Is there a bond in the 4fδ state of an electron and the charges 0.8 and 0.6?

An electron in ℝ³ has H = −½Δ − 0.8/r_A − 0.6/r_B in atomic units, with A and B fixed R apart. In ξ = (r_A+r_B)/R and η = (r_B−r_A)/R, the level that becomes 4f in the united atom, 4fδ, has axial angular momentum m = 2, no node in ξ and one node in η. With its energy E(R), does W = E + 0.48/R have a well, or dip under its limit at infinite R?

Bounds are rounded outwards (lower ones down, upper ones up), with the well's depth rounded down and distances after "good to" up. The percentage comes from the printed numbers.

3dδ and 4fδ never cross, so at large R they end at −8/225 (n = 3 on A) and −1/50 (n = 3 on B) (in a tie B's state is lower, as it feels the larger neighbour), 4fδ with parabolic numbers n₁ = 0, n₂ = 0. There W ≈ −1/50 − 8/(25R) + 80/R³ (uncertified), which attracts at long range through the charges 0.8 and −0.4 of the fragments.

With E = −2p²/R², 2r_Ar_B(H−E) is the sum of X = −∂(ξ²−1)∂ + 4/(ξ²−1) + p²(ξ²−1) − 1.4Rξ on ξ > 1 and Y = −∂(1−η²)∂ + 4/(1−η²) + p²(1−η²) − 0.2Rη on |η| < 1. X's lowest eigenvalue α and Y's second β grow with p and cancel at the level, so 4fδ lies above a trial energy exactly when α + β > 0 there. On Laguerre and Legendre series, X and Y are diagonal plus a sum of squares. Dropping the squares beyond a cut gives exact floors under α and β, and zeroing the coefficients beyond it gives ceilings.
An uncertified scan of the curve suggests three distances, and their energies the trial value W = −0.0303, where p² = 0.24R + 0.01515R²:
R = 20, p² ≈ 10.860: α ≥ −18.9 and β ≥ 19.2, so α + β ≥ 0.3.
R = 25, p² ≈ 15.469: α ≤ −22.7 and β ≤ 22.6, so α + β ≤ −0.1.
R = 30, p² ≈ 20.835: α ≥ −26.4 and β ≥ 26.5, so α + β ≥ 0.1.
So W is under −0.0303 at 25 but above it at 20 and 30, and has a minimum between. Shorter cuts at N Laguerre and L Legendre terms show how many that takes:
N | L | W(20) ≥ | W(25) ≤ | W(30) ≥ | well? | time
2 | 3 | −0.03883 | −0.02962 | −0.05395 | undecided | 4 ms
2 | 5 | −0.02997 | −0.03045 | −0.03161 | undecided | 4 ms
2 | 7 | −0.02968 | −0.03047 | −0.03032 | yes | 4 ms
3 | 7 | −0.02945 | −0.03052 | −0.03014 | yes | 4 ms

Closer triples narrow it. W(25) is at least 5.5×10⁻⁵ under W(24) and 7.4×10⁻⁷ under W(26). W(25.4) is at least 1.8×10⁻⁶ under W(25.2) and 2.2×10⁻⁷ under W(25.6). W(25.48) is at least 8.2×10⁻⁹ under W(25.46) and 1.2×10⁻⁸ under W(25.5). So a minimum lies within 0.02 of 25.48, where W ≤ −0.03053.

Here are more enclosures along 4fδ. The kinetic energy T, and W's slope, which the virial theorem gives as −(W+T)/R from unrounded values, are uncertified.
R | E | W + 1/50 | T | slope
15 | [−0.0570, −0.0569] | [−0.0050, −0.0049] | 0.0472 | −0.0015
20 | [−0.0535, −0.0534] | [−0.0095, −0.0094] | 0.0387 | −0.00046
25 | [−0.0498, −0.0497] | [−0.0106, −0.0105] | 0.0312 | −3×10⁻⁵
32 | [−0.0448, −0.0447] | [−0.0098, −0.0097] | 0.0238 | 0.00019
41 | [−0.0397, −0.0396] | [−0.0080, −0.0078] | 0.0197 | 0.00020
64 | [−0.0325, −0.0324] | [−0.0050, −0.0049] | 0.0199 | 7.8×10⁻⁵
100 | [−0.0280, −0.0279] | [−0.0032, −0.0031] | 0.0201 | 3.1×10⁻⁵

To cover the gaps between these points, note that the product RE falls as R grows, with slope −T. So a floor under E at R keeps W ≥ −0.04 inwards as far as (RE + 0.48)/(−0.04):
E(100) ≥ −0.028 gives RW ≥ −2.32, good to 58.
E(58) ≥ −0.0337 gives RW ≥ −1.4746, good to 37.
E(37) ≥ −0.0418 gives RW ≥ −1.0666, good to 27.
E(27) ≥ −0.0483 gives RW ≥ −0.8241, good to 20.7.
E(20.7) ≥ −0.053 gives RW ≥ −0.6171, good to 15.5.
E(15.5) ≥ −0.0567 gives RW ≥ −0.39885, good to 10.
E(10) ≥ −0.0598 gives RW ≥ −0.118, good to 3.
E(3) ≥ −0.0613 gives RW ≥ 0.2961, good to 0.
That is 8 steps. W ≥ −0.0325 takes 18 steps (90 ms). W ≥ −0.0308 takes 48 steps (0.3 s).

So the least W for R ≤ 100 is in [−0.0308, −0.03053], a gap of 2.6% of the depth 0.0105 that comes next. 4fδ is bound by at least 0.0105 hartree (0.28 eV) against −1/50. Multiplying both charges by t, at R/t, multiplies E by t² and the repulsion by t³, so it stays bound for t < 1 + 0.0105×25.48/0.48, which is at least 1.55.